An off-centre donor in a parabolic well

The confinement has ω_z = 0.1. In effective atomic units and without spin, H = ½p² + 0.005(z − 0.5)² − 1/r. Enclose E, the lowest level with L_z = m = 2, in the 3D continuum.

Bounds, including intermediate ones, are rounded outwards (lower ones down, upper ones up). Gaps and percentages come from the printed numbers.

Expanded, H = H₀ − 1/r with H₀ = ½p² + 0.005z² − 0.005z + 0.00125. Its spectrum in the sector starts at E₀ = 0.5·0.1 = 0.05.

Dropping the harmonic terms leaves the Coulomb level n = 3, so E ≥ −1/18. Giving 0.435p² to the attraction puts its level n = 3 at −(1/18)/0.87. Then H₀ − 0.435p² starts at 0.05·√0.13 ≥ 0.01802. Together, E ≥ −0.04584. From above, the trial function r² e^(−λr) with nℓ = 3d has ⟨H⟩ = 0.5λ² − (1/3)λ + 0.00125 + 0.01/λ², and λ = 0.5 gives E ≤ −0.00041.

To prove E ≥ ε, show that H − ε has no negative eigenvalue. For a share t of the kinetic energy, write H − ε = [t(p² + λ²)/2 − 1/r] + W. The bracket is diagonal in the Sturmians, which are Coulomb functions with the common exponent λ and ⟨1/r⟩ = 1. Its entries are tλn − 1, with n = radial nodes + ℓ + 1, so only the first few are negative. If W ≥ 0, then W ≥ WP(PWP)⁻¹PW for any projector P (Aronszajn), and with P on a few Sturmians that leaves a finite matrix. For one function φ, with w = ⟨s, Wφ⟩ on each Sturmian s, the determinant changes sign, so that one negative eigenvalue is lifted, if ⟨φ, Wφ⟩ + Σw²/(tλn − 1) < 0. Sturmians left out of a table have w = 0.

Take t = 0.9, λ = 0.35 and ε = −0.04. Then H₀ − 0.45p² starts at 0.05·√0.1 ≥ 0.015811. That is at least ε + tλ²/2 = 0.015125, so W ≥ 0. For the single Sturmian φ with nℓ = 3d,
  Wφ = [0.105/r − 0.02 + 0.005z² − 0.005z]φ.
The table has each operator's element between s and φ at λ = 1. By scaling, w is their sum with the weights −0.02/0.35 ≈ −0.057143, 0.005/0.35³ ≈ 0.11662 and −0.005/0.35² ≈ −0.040816, plus 0.105 for s = φ.
s (nℓ) | overlap | z² | z | w | tλn − 1 | w²/(tλn − 1)
3d | 3 | 6 | 0 | 0.6333 | −0.055 | −7.292
4d | −√6/2 | −3√6 | 0 | −0.7870 | 0.26 | 2.382
4f | 0 | 0 | 2√6 | −0.2000 | 0.26 | 0.1538
5d | 0 | 6√21/7 | 0 | 0.4581 | 0.575 | 0.3650
5f | 0 | 0 | −√3 | 0.07070 | 0.575 | 0.008693
5g | 0 | 30√7/7 | 0 | 1.322 | 0.575 | 3.039
6d | 0 | −3√14/14 | 0 | −0.09350 | 0.89 | 0.009823
6g | 0 | −3√70/7 | 0 | −0.4182 | 0.89 | 0.1965
The last column and ⟨φ, Wφ⟩ = 0.6333 add up to −0.50 < 0. That lifts the bracket's only negative entry, so E ≥ −0.04.

Now P takes all Sturmians with n ≤ N. The upper bound is Rayleigh–Ritz's in the same shells, with its own λ, and both are checked in interval arithmetic.
N | functions | λ | t | lower | upper | gap/binding | seconds, given λ
3 | 1 | 0.55 | 0.49 | −0.040 | 0.000 | 0.57 | 0.03
4 | 3 | 0.45 | 0.62 | −0.032 | −0.003 | 0.41 | 0.01
5 | 6 | 0.6 | 0.37 | −0.0290 | −0.0163 | 0.18 | 0.03
7 | 15 | 0.6 | 0.35 | −0.0237 | −0.0196 | 0.058 | 0.02
9 | 28 | 0.5 | 0.46 | −0.0219 | −0.02042 | 0.021 | 0.04
12 | 55 | 0.6 | 0.34 | −0.02092 | −0.020679 | 0.0034 | 0.04
16 | 105 | 0.8 | 0.2 | −0.020758 | −0.0207349 | 3.3e-4 | 0.06
22 | 210 | 0.8 | 0.2 | −0.02073965 | −0.020739057 | 8.4e-6 | 0.1
30 | 406 | 1 | 0.13 | −0.0207391551 | −0.0207391487 | 9.0e-8 | 0.4
The binding energy obeys 0.0707391487 ≤ E₀ − E ≤ 0.0707391551, and relative gaps use its lower end. The earlier lower bounds fall short of the best upper one by 49% (free atom), 35% (shared kinetic energy) and 27% (one-function projection).

Perturbation theory from −1/18 adds 0.09125 at first order, and −0.1940 (ℓ = 2), −0.01721 (ℓ = 3) and −729/1750 (ℓ = 4) at second order. Its total, −0.592, is below the best lower bound by 808% of the binding energy.

Keeping only the lowest angular momenta, at N = 16 and the same λ, with t searched afresh:
max ℓ | its weight in ψ at N = 30 (uncertified) | lower | upper
2 | 0.8846 | −0.062 | −0.003
3 | 0.0067 | −0.048 | −0.004
4 | 0.0896 | −0.032 | −0.0167
5 | 0.0019 | −0.0298 | −0.0172
6 | 0.0137 | −0.0240 | −0.0197

The best Ritz function's moments (uncertified), with the first trial's in brackets, are ⟨1/r⟩ ≈ 0.131 (0.167), ⟨x² + y²⟩ ≈ 84.3 (48.0), ⟨z²⟩ ≈ 4.68 (8.00) and ⟨z⟩ ≈ 0.408 (0).

Varying a factor on the confining frequencies:
factor | E₀ | binding at least | at most
0.3 | 0.015 | 0.064503 | 0.064507
0.7 | 0.035 | 0.068967 | 0.068969
1 | 0.05 | 0.070739 | 0.070740
1.4 | 0.07 | 0.072262 | 0.072264

The sector's lowest level of H + gz is concave in g, and its slope is the mean ⟨z⟩. So the chords between lower bounds at ±g and E ≤ −0.0207391487 enclose that mean.
g | lower at g | lower at −g | mean ≥ | ≤
0.002 | −0.0200865182 | −0.0217195875 | 0.32 | 0.50
0.0001 | −0.0206987503 | −0.0207803793 | 0.4039 | 0.4124
0.00002 | −0.0207310086 | −0.0207473344 | 0.4070 | 0.4093